The Neumann gap of a nonomino

· A B · ·
· C D E F
G H I · ·

With ∂ψ/∂n = 0 on the boundary of these 9 unit squares, the continuum −∇² has λ₁ = 0. Bound λ₂. Refine the bounds with high-order elements.

Bounds are rounded outwards (lower ones down, upper ones up). Widths come from the printed bounds.

Let m be the mean of ψ on a square. Over adjacent pairs, Σ(m − m′)² ≤ ∫|∇ψ|², and the variance within the squares is at most ∫|∇ψ|²/π². Adding the variances between and within them gives 1/λ₂ ≤ 1/a + 1/π², where a is the gap of the squares' graph Laplacian.

Dropping AC and HI leaves a tree. Join every pair of squares by its path. By Cauchy–Schwarz, 9/a is at most the largest total length of the paths through one link.

link | smaller side | sizes | each side's summed distances to it | total length
CD | CGH | 3, 6 | 3, 7 | 3×6 + 6×3 + 3×7 = 57
CH | GH | 2, 7 | 1, 13 | 2×7 + 7×1 + 2×13 = 47
BD | AB | 2, 7 | 1, 10 | 2×7 + 7×1 + 2×10 = 41
DE | EF | 2, 7 | 1, 10 | 2×7 + 7×1 + 2×10 = 41
GH | G | 1, 8 | 0, 20 | 8 + 20 = 28
AB | A | 1, 8 | 0, 17 | 8 + 17 = 25
EF | F | 1, 8 | 0, 17 | 8 + 17 = 25
DI | I | 1, 8 | 0, 12 | 8 + 12 = 20

So a ≥ 3/19 and λ₂ ≥ 0.155. The full Laplacian has the diagonal (2, 2, 3, 4, 2, 1, 1, 3, 2). With 0.364 taken off it, the pivots are 1.64, 1.02, 1.66, 1.12, 0.747, −0.703, 0.636, 0.525, 0.042. Only F's is negative, so a > 0.364 and λ₂ ≥ 0.351. From above, try a bilinear ψ with these corner values:

  ·  −4  −2  −1   ·   ·
  ·  −5  −3   4  18  24
−14 −10  −5   3  18  24
−14 −12  −6  −3   ·   ·

Summed from A to I, ∫|∇ψ|² = (30 + 156 + 156 + 352 + 1264 + 216 + 64 + 196 + 280)/6 = 1357/3, ∫ψ² = (456 + 78 + 1266 + 178 + 4792 + 15984 + 5656 + 2548 + 406)/36 = 7841/9 and ∫ψ = −7/4. Without its mean, ψ gives λ₂ ≤ 0.520. On triangles of diameter h, Crouzeix–Raviart elements with Liu's correction, and conforming linear ones, give these lower and upper bounds:

h | edges | lower | upper | width/upper | time
1 | 62 | 0.405 | 0.518 | 22% | 10 ms
1/2 | 232 | 0.435 | 0.478 | 9.0% | 20 ms
1/4 | 896 | 0.447 | 0.464 | 3.7% | 30 ms
1/8 | 3520 | 0.4520 | 0.4584 | 1.4% | 0.2 s (also bounding λ₃ to λ₆)

The finest mesh also proves λ₃ ≥ ρ = 0.817. For a normalized trial state u of energy Λ < ρ and a field σ with div σ = −Λu and σ·n = 0 on the walls, let η² = ∫|σ − ∇u|². Lehmann–Goerisch gives 1/λ₂ ≤ 1/Λ + ρη²/(Λ²(ρ − Λ)).

degree | triangles | η² | lower | upper Λ | width/upper | time
2 | 36 | 0.0115 | 0.437 | 0.4631 | 5.6% | 10 ms
3 | 108, graded | 0.00016 | 0.45483 | 0.45520 | 0.081% | 30 ms
4 | 180, graded | 4.43×10⁻⁶ | 0.455069 | 0.455080 | 0.0024% | 60 ms